The spin of six strongly repelling electrons on a seven-site cluster with 10 bonds

The seven sites have one orbital each, and the 10 bonds are 1–2–3–4–5–6, 1–7, 2–4, 3–6, 3–7 and 4–7. The Hamiltonian is H = −t Σ hᵢⱼ + U Σ nᵢ↑nᵢ↓, where hᵢⱼ = Σσ (c†ᵢσ cⱼσ + h.c.) hops along a bond. Here t = −1, so energies are in units of |t|.

This finite Hubbard model holds six electrons, and E(S) is its lowest energy with total spin S. Which spin does the ground state have at large U, and from which U on can that be proved?

Each U that suffices for the proof is rounded up, as are bounds marked ≤, and any U up to which a trial state wins is rounded down. Ratios and percentages come from the printed numbers.

The one-electron levels are −2.24914, −2, 0 (three times), 1.14637 and 3.10278. The fully polarized state fills the lowest six, for an energy of −3.1028 at any U. There is one hole, and the product of the matrix elements −t is positive around every loop, so Nagaoka's theorem puts that state among the lowest at U = ∞. Let T be the hopping, P project on states with no doubly occupied site, and Q = 1 − P. At U = ∞ only PTP is left.

S | multiplets in P | in Q | lowest of T | lowest of PTP
0 | 35 | 455 | −8.4983 | −2.9007
1 | 63 | 525 | −8.4983 | −3.0343
2 | 35 | 105 | −6.4983 | −3.0657
3 | 7 | 0 | −3.1028 | −3.1028

The septet wins at U = ∞, and since that state feels no repulsion, its energy E* ≈ −3.1028 is an upper bound at every U. For another spin, let γ be the height of PTP above E*, and κ the depth of T below E*, so that Q(H − E*)Q ≥ U − κ. With B = QTP, the Schur complement shows that this spin lies above E* once U > κ + ‖B(PTP − E*)⁻¹B†‖, and more crudely once U > κ + ‖B‖²/γ. For S = 1 the crude value is about 5.3955 + 20.022/0.0685. Keeping all of QHQ gives the exact U at which the spin passes E*. Each value is rounded up and verified (0.2 s in all), and covers every larger U.

S | κ | γ | ‖B‖² | U that suffices: crude | with the resolvent | with all of QHQ
0 | 5.3955 | 0.2021 | 22.864 | 119 | 56.7 | 50.3
1 | 5.3955 | 0.0685 | 20.022 | 298 | 83.6 | 77.3
2 | 3.3955 | 0.0371 | 14.267 | 388 | 77.1 | 72.7

So the ground state is a septet for every U ≥ 77.3. The crude test asks for 5.0 times that, and the resolvent for 1.08 times. The limit is set by S = 1, although S = 2 comes closer at U = ∞. Trial states show where full polarization fails. Moving the top electron to the lowest orbital with its spin reversed gains 3.3955, and costs U times the double occupancy Σ⟨nᵢ↑⟩⟨nᵢ↓⟩ = 0.7079×0.2079 + 2×0.7630×0.2630 + 2×0.7466×0.1216 + 2×0.6365×0.0115 ≈ 0.745. A Gutzwiller factor g on the doubly occupied amplitudes trades one for the other.

g | ⟨T⟩ − E* ≤ | double occupancy ≤ | beats E* for U <
1 | −3.3955 | 0.74462 | 4.56
0.7 | −3.2331 | 0.58826 | 5.49
0.5 | −2.7618 | 0.42161 | 6.55
0.3 | −1.6945 | 0.20787 | 8.15
0.2 | −0.8837 | 0.10445 | 8.46
0.1 | 0.0536 | 0.02834 | never

The best state with one reversed spin beats E* up to U = 72.6, and one with S = 1 up to 77.2. The threshold for full polarization therefore lies between 77.2 and 77.3. The table's best Gutzwiller state gets to 11% of the latter. Uncertified values of E(S) − E*, for the spins that depend on U, are:

U | S = 0 | S = 1 | S = 2
2 | −3.582 | −3.508 | −2.105
5 | −2.026 | −1.876 | −1.053
10 | −0.944 | −0.850 | −0.509
20 | −0.335 | −0.313 | −0.209
50 | −0.001 | −0.042 | −0.030
100 | 0.102 | 0.016 | 0.011
200 | 0.153 | 0.043 | 0.024

Other electron numbers N < 7 go the same way.

N | E* | other S | κ | γ | ‖B‖² | U with the resolvent | with all of QHQ
2 | −4.2491 (S = 1) | 0 | 0.2492 | 0.4821 | 13.12 | 6.07 | 1.57
3 | −5.1513 (S = 1/2) | 3/2 | −0.9022 | 0.9022 | 0.00 | 0 | 0
4 | −5.4199 (S = 0) | 1 | 1.0784 | 0.4659 | 14.79 | 12.7 | 8.42
4 | the same | 2 | −1.1708 | 1.1708 | 0.00 | 0 | 0
5 | −4.3489 (S = 3/2) | 1/2 | 4.1494 | 0.1659 | 19.86 | 72.7 | 67.2
5 | the same | 5/2 | −0.0998 | 0.0998 | 0.00 | 0 | 0